A two-dimensional donor in a disc with a harmonic potential: local-energy bounds

In effective atomic units, H = −½∇² − 1/r + 0.03125r² acts in the 2D continuum region r < 2, with ψ = 0 at r = 2. States go as e^(imφ). Bound E, the lowest level with m = 0, from both sides. Levels are counted within that sector.

Bounds are rounded outwards (lower ones down, upper ones up). Gaps and shortfalls come from the printed numbers.

The term 0.03125r² is at least 0. Removing the wall at r = 2 lowers every level, to the Coulomb level n = 1/2, so E ≥ −1²/(2·0.5²) = −2.000.

Put r = 2x and write the radial function as f(x). On 0 < x < 1,
  Hf = [−x f″ − f′ − (4 − x³)f]/(8x).
The boundary condition is f(1) = 0. If f > 0 inside, E lies between the extremes of the local energy e = Hf/f (Barta). For e to stay finite, f needs f′(0) = −4f(0) (the cusp) and f″(1) = −f′(1).

For f = a₀ + a₁x + a₂x² + a₃x³ that means 4a₀ + a₁ = 0, a₀ + a₁ + a₂ + a₃ = 0 and a₁ + 4a₂ + 9a₃ = 0, so f = 5 − 20x + 23x² − 8x³ = (1 − x)(5 − 15x + 8x²). It has a zero between 0 and 1/2, since f(1/2) = −1/4, and gives no bound.

Degree 8 allows:
  f = (1 − x)(16 − 48x + 80x² − 91x³ + 75x⁴ − 42x⁵ + 14x⁶ − 2x⁷) = 16 − 64x + 128x² − 171x³ + 166x⁴ − 117x⁵ + 56x⁶ − 16x⁷ + 2x⁸,
  f′ = −64 + 256x − 513x² + 664x³ − 585x⁴ + 336x⁵ − 112x⁶ + 16x⁷,
  f″ = 256 − 1026x + 1992x² − 2340x³ + 1680x⁴ − 672x⁵ + 112x⁶,
  8x·Hf = −256x + 1027x² − 1956x³ + 2197x⁴ − 1420x⁵ + 389x⁶ + 102x⁷ − 125x⁸ + 56x⁹ − 16x¹⁰ + 2x¹¹,
  e = (−256 + 771x − 1185x² + 1012x³ − 408x⁴ − 19x⁵ + 83x⁶ − 42x⁷ + 14x⁸ − 2x⁹)/(128 − 384x + 640x² − 728x³ + 600x⁴ − 336x⁵ + 112x⁶ − 16x⁷).
Expand both polynomials in x^j(1 − x)^(9 − j):
j | numerator | denominator | ratio
0 | −256 | 128 | −2.0000
1 | −1533 | 768 | −1.9961
2 | −4233 | 2176 | −1.9453
3 | −7199 | 3752 | −1.9187
4 | −8301 | 4296 | −1.9323
5 | −6640 | 3392 | −1.9575
6 | −3636 | 1856 | −1.9591
7 | −1320 | 680 | −1.9412
8 | −296 | 152 | −1.9474
9 | −32 | 16 | −2.0000
The denominators are positive, so f has no other zero and e is a weighted mean of the ratios. Rows 0 and 3 prove −2.0000 ≤ E ≤ −1.9187. Subdivision sharpens that to −2.0001 ≤ E ≤ −1.9426, with e least at x = 0.

Degree 9 does better:
  f = (1 − x)(244 − 732x + 1205x² − 1357x³ + 1164x⁴ − 767x⁵ + 371x⁶ − 115x⁷ + 17x⁸) = 244 − 976x + 1937x² − 2562x³ + 2521x⁴ − 1931x⁵ + 1138x⁶ − 486x⁷ + 132x⁸ − 17x⁹,
  f′ = −976 + 3874x − 7686x² + 10084x³ − 9655x⁴ + 6828x⁵ − 3402x⁶ + 1056x⁷ − 153x⁸,
  f″ = 3874 − 15372x + 30252x² − 38620x³ + 34140x⁴ − 20412x⁵ + 7392x⁶ − 1224x⁷,
  8x·Hf = −3844x + 15310x² − 29844x³ + 37215x⁴ − 31307x⁵ + 16700x⁶ − 3983x⁷ − 1082x⁸ + 1206x⁹ − 486x¹⁰ + 132x¹¹ − 17x¹²,
  e = (−3844 + 11466x − 18378x² + 18837x³ − 12470x⁴ + 4230x⁵ + 247x⁶ − 835x⁷ + 371x⁸ − 115x⁹ + 17x¹⁰)/(1952 − 5856x + 9640x² − 10856x³ + 9312x⁴ − 6136x⁵ + 2968x⁶ − 920x⁷ + 136x⁸).
Expand both polynomials in x^j(1 − x)^(10 − j):
j | numerator | denominator | ratio
0 | −3844 | 1952 | −1.96926
1 | −26974 | 13664 | −1.97409
2 | −88164 | 44776 | −1.96900
3 | −176691 | 89688 | −1.97006
4 | −239291 | 121256 | −1.97344
5 | −228153 | 115648 | −1.97282
6 | −155342 | 78872 | −1.96955
7 | −74956 | 38048 | −1.97004
8 | −24613 | 12472 | −1.97346
9 | −4971 | 2520 | −1.97262
10 | −474 | 240 | −1.97500
Rows 10 and 2 prove −1.97500 ≤ E ≤ −1.96900.

The next level in the sector is Δ ≈ 3.62 higher. Polynomials fitted to flatten e about a numerical solution's energy, checked exactly, give:
degree | lower | upper | gap/Δ | seconds
5 | −2.20 | −1.61 | 0.16 | 0.006
7 | −1.980 | −1.959 | 0.0058 | 0.01
9 | −1.97129 | −1.97089 | 1.1e-4 | 0.01
11 | −1.9710960 | −1.9710909 | 1.4e-6 | 0.02
14 | −1.9710934487 | −1.9710934442 | 1.2e-9 | 0.02

At E ≈ −1.971 the eigenfunction's series begins 1 − 4x + 7.94x² − 10.5x³ + 10.5x⁴ − 8.49x⁵, and f/244 begins 1 − 4x + 7.94x² − 10.5x³ + 10.3x⁴ − 7.91x⁵. The printed f of degree 9 has ⟨r⟩ ≈ 0.4724, against 0.4724 for the eigenfunction (both uncertified). Its bounds are 0.0017 Δ apart, while its mean energy is only 3.6e-9 Δ above E (from unrounded values). The comparison bound falls short of the best upper bound by 0.0080 Δ (free atom).

The sector's lowest level of H + gr² is concave in g, with slope ⟨r²⟩. Local-energy bounds put it above −1.9678925 at g = 0.01, above −1.9743041 at g = −0.01 and below −1.9710934 at g = 0. The two chords give 0.32009 ≤ ⟨r²⟩ ≤ 0.32107.